A particle in an octomino

· · A · ·
· · B C D
E F G · ·
H · · · ·

A to H are unit squares. Bound the lowest eigenvalue λ of the continuum −∇² in the lettered region, with ψ = 0 on its walls. Which shared edges matter most to the lower bound?

Bounds are rounded outwards (lower ones down, upper ones up). Gaps, losses and percentages come from the printed bounds.

Enlarging the region lowers λ, so the enclosing 5×4 box gives λ ≥ π²(1/25 + 1/16) ≥ 1.011. Rounding it into a disc of the same area 8 also lowers it (Faber–Krahn), so λ ≥ 2.4048²π/8 ≥ 2.271. Along a wall-to-wall chord of length ℓ, the kinetic energy is at least π²/ℓ² per unit probability. Summed over the axis-parallel chords through a point, 1/ℓ² is 1/9 + 1/9 = 2/9 in B and G; 1/9 + 1/4 = 13/36 in E; 1/9 + 1 = 10/9 in A, C, D and F; 1/4 + 1 = 5/4 in H. So λ ≥ 2π²/9 ≥ 2.193.

The inscribed 1×3 rectangle ABG gives λ ≤ 10π²/9 ≤ 10.97. A better trial state mixes the normalized ground states of four rectangles, each extended by zero: u₁ on ABG (1×3, level 10.97), u₂ on BCD (3×1, level 10.97), u₃ on EFG (3×1, level 10.97) and u₄ on EH (1×2, level 12.34). Where they overlap, (∫uᵢuⱼ, ∫∇uᵢ·∇uⱼ) is (0.256, 0.563) for u₁u₂; (0.128, 0.282) for u₁u₃; (0.214, 0.767) for u₃u₄. These are rounded to the safe side, and ψ = 10u₁ + 9u₂ + 5u₃ + 2u₄ has ∫ψ² ≥ 273.16 and ∫|∇ψ|² ≤ 2454.06, so λ ≤ 8.984.

Hersch's method gives each shared edge its own number p, and adds p∫ψ² over that edge to the energy on one side and −p∫ψ² on the other, which changes nothing in total. Each square then separates into intervals with these Robin coefficients at their ends (∞ at walls), and λ is at least the lowest square's level. The table gives each interval's two coefficients and its ground state, with rounded constants and coordinates measured within the square, and adds up the exact levels, each rounded down.

square | x ends: ground state | y ends: ground state | level ≥
A | (∞, ∞): sin(πx) | (−1.9, ∞): sinh(1.80(1−y)) | 9.86 − 3.24 = 6.62
B | (∞, 1.8): sin(2.25x) | (0.3, 1.9): sin(1.23(1−y) + 0.58) | 5.04 + 1.52 = 6.56
C | (−1.8, 1.9): sinh(1.80(1−x) + 1.8) | (∞, ∞): sin(πy) | −3.24 + 9.86 = 6.62
D | (−1.9, ∞): sinh(1.80(1−x)) | (∞, ∞): sin(πy) | −3.24 + 9.86 = 6.62
E | (∞, −0.4): sin(1.26x) | (1.9, ∞): sin(2.27(1−y)) | 1.59 + 5.14 = 6.73
F | (0.4, −1.7): cosh(1.76x + 0.23) | (∞, ∞): sin(πy) | −3.12 + 9.86 = 6.74
G | (1.7, ∞): sin(2.22(1−x)) | (∞, −0.3): sin(1.35y) | 4.94 + 1.82 = 6.76
H | (∞, ∞): sin(πx) | (∞, −1.9): sinh(1.80y) | 9.86 − 3.24 = 6.62

Hence λ ≥ 6.56, set by B. Subdividing tightens this. Each row below uses the optimal p on its grid for the lower bound, and Rayleigh–Ritz with piecewise biquadratic functions for the upper one. Graded parts grow as 1:3:5:… from both ends.

parts per side | numbers p | functions | lower | upper | gap/upper | time
1 | 7 | 15 | 6.64 | 7.93 | 16% | 7 ms
2 equal | 46 | 93 | 7.00 | 7.80 | 10% | 10 ms
4 equal | 220 | 441 | 7.33 | 7.73 | 5.2% | 30 ms
8 equal | 952 | 1905 | 7.52 | 7.70 | 2.3% | 90 ms
8 graded | 952 | 1905 | 7.595 | 7.679 | 1.1% | 90 ms
16 graded | 3952 | 7905 | 7.651 | 7.676 | 0.33% | 0.5 s

The certificate's 6.56 closes 79% of the gap between Faber–Krahn's 2.271 and the upper bound 7.676.

The undivided squares give 6.648 with optimal p. Here one edge at a time is held at p = 0, a plain Neumann cut, and the others are re-optimized.

edge | size of its best p | λ ≥ | loss
B–C | 1.80 | 4.978 | 1.670
F–G | 1.74 | 5.740 | 0.908
A–B | 1.90 | 5.855 | 0.793
B–G | 0.37 | 6.291 | 0.357
E–H | 1.90 | 6.581 | 0.067
C–D | 1.90 | 6.599 | 0.049
E–F | 0.44 | 6.638 | 0.010